Casimir bounds for spins 1 on a bow tie

All 5 sites have spin s = 1. H = Σ J Sᵢ·Sⱼ over 6 bonds:
J = 1 on 1–2, 1–3, 1–4, 1–5, 2–3, 4–5
Bound E₀, the lowest of its 243 energies, by splitting H into solvable pieces.

Bounds are rounded outwards (lower ones down, upper ones up). Gaps, the slack and its shares come from the printed numbers.

If H is a sum of pieces, E₀ is at least the sum of their lowest eigenvalues. S(A) sums the spins on the sites A, so S(A)² = Σ s(s+1) + 2Σ Sᵢ·Sⱼ. Two such spins of sizes a and b, coupled to c (written a ⊗ b → c), have S(A)·S(B) = [c(c+1) − a(a+1) − b(b+1)]/2. Images are under the 8 symmetries generated by (4 5), (2 3) and (2 4)(3 5).

Minimizing each bond, E₀ ≥ −6×1×(1 + 1) = −12. That would need S₁·S(2,3,4,5) = −4×2 = −8, below its minimum −5.

A star is a site with some of its neighbours. A linear program shares the couplings among stars:
  0.5 S₁·S(2,3,4,5) ≥ −0.5×1×(4 + 1) = −2.5
  0.5 S₂·S(1,3) ≥ −0.5×1×(2 + 1) = −1.5; likewise S₃·S(1,2), S₄·S(1,5) and S₅·S(1,4)
Pairs in several pieces get their full J: 2×0.5 = 1 on 1–2, 2–3 (and pairs equivalent by symmetry). So E₀ ≥ −2.5 − 4×1.5 = −8.5. No weights do better: ⟨Sᵢ·Sⱼ⟩ = −1.25 on 1–2, 1–3, 1–4, 1–5; −1.75 on 2–3, 4–5 obeys all such inequalities at this energy. But it makes S(1,2,3)² = 6 + 2×(−2×1.25 − 1.75) = −2.5, below its minimum 0.

Adding triangles:
  0.5 S(1,2,3)² ≥ 0; likewise S(1,4,5)²
Subtract the squares' s(s+1) terms, 3×2 = 6. So E₀ ≥ −6.

S(A)², S(B)² and S(A)·S(B) commute, so mixed pieces are solvable too, bonded or not:
  (6/7) S₁·S(2,3,4,5) + (3/14) S(2,3,4,5)² is least at 1 ⊗ 2 → 1: (6/7)×(−3) + (3/14)×6 = −9/7
  −(3/7) S(2,3)·S(4,5) + (1/7) S(2,3)² + (1/7) S(4,5)² is least at 2 ⊗ 2 → 4: −(3/7)×4 + (1/7)×6 + (1/7)×6 = 0
  (1/7) S₁·S(2,3) + (1/7) S(2,3)² is least at 1 ⊗ 1 → 0: (1/7)×(−2) + (1/7)×2 = 0 [2 images]
Pairs in several pieces get their full J: 6/7 + 1/7 = 1 on 1–2; 3/7 + 2×2/7 = 1 on 2–3; 3/7 − 3/7 = 0 on 2–4 (and pairs equivalent by symmetry). Subtract the squares' s(s+1) terms, 2×2 = 4. So E₀ ≥ −9/7 − 4 = −37/7.

Any state's mean energy bounds E₀ from above. A collinear state with 2, 4 down frustrates 1–3, 1–5 and gives −4×1 + 2×1 = −2. In a coupled state Sᵢ acts as gᵢS(A) (projection theorem), with g = 1 at first. Joining A to B adds the energy K times the product S(A)·S(B), where K = Σ J gᵢgⱼ over the bonds between them:
  S₂ with S₃, 1 ⊗ 1 → 1: product (2 − 2 − 2)/2 = −1, K = 1, energy −1; g scales by 1/2 and 1/2.
  S₄ with S₅, 1 ⊗ 1 → 0: product (0 − 2 − 2)/2 = −2, K = 1, energy −2.
  S₁ with S(2,3), 1 ⊗ 1 → 0: product (0 − 2 − 2)/2 = −2, K = 2×1×(1/2) = 1, energy −2.
So E₀ ≤ −1 − 2×2 = −5, with S = 0.

method | certified E₀ | relative gap to −5.0000
6 bonds | ≥ −12.0000 | 140%
+ 15 stars | ≥ −8.5000 | 70%
+ 2 triangles | ≥ −6.0000 | 20%
4 pieces as above | ≥ −5.2858 | 5.7%
SDP, ⟨O†O⟩ ≥ 0 for O linear in the spins (3 moments, <0.1 s) | ≥ −6.0001 | 20%
SDP, O quadratic (16 moments, <0.1 s) | ≥ −5.2605 | 5.2%
collinear | ≤ −2.0000 | 60%
coupled | ≤ −5.0000 | 0
diagonalization (blocks ≤ 15, <0.1 s) | −5.00001 to −4.99999 | <0.001%

Uncertified ⟨Sᵢ·Sⱼ⟩, averaged over images, in one of the degenerate ground states (coupled state in brackets): −0.500 (−0.500) on 1–2, −1.500 (−1.500) on 2–3. The last split's slack, −5 + 5.2858 = 0.2858, divides among its pieces by how far their means in that state (from unrounded correlations) exceed their minima:
piece | mean | minimum | share with images
−(3/7) S(2,3)·S(4,5) + (1/7) S(2,3)² + (1/7) S(4,5)² | 0.286 | 0 | 100%
(6/7) S₁·S(2,3,4,5) + (3/14) S(2,3,4,5)² | −9/7 | −9/7 | 0%
(1/7) S₁·S(2,3) + (1/7) S(2,3)² | 0 | 0 | 0%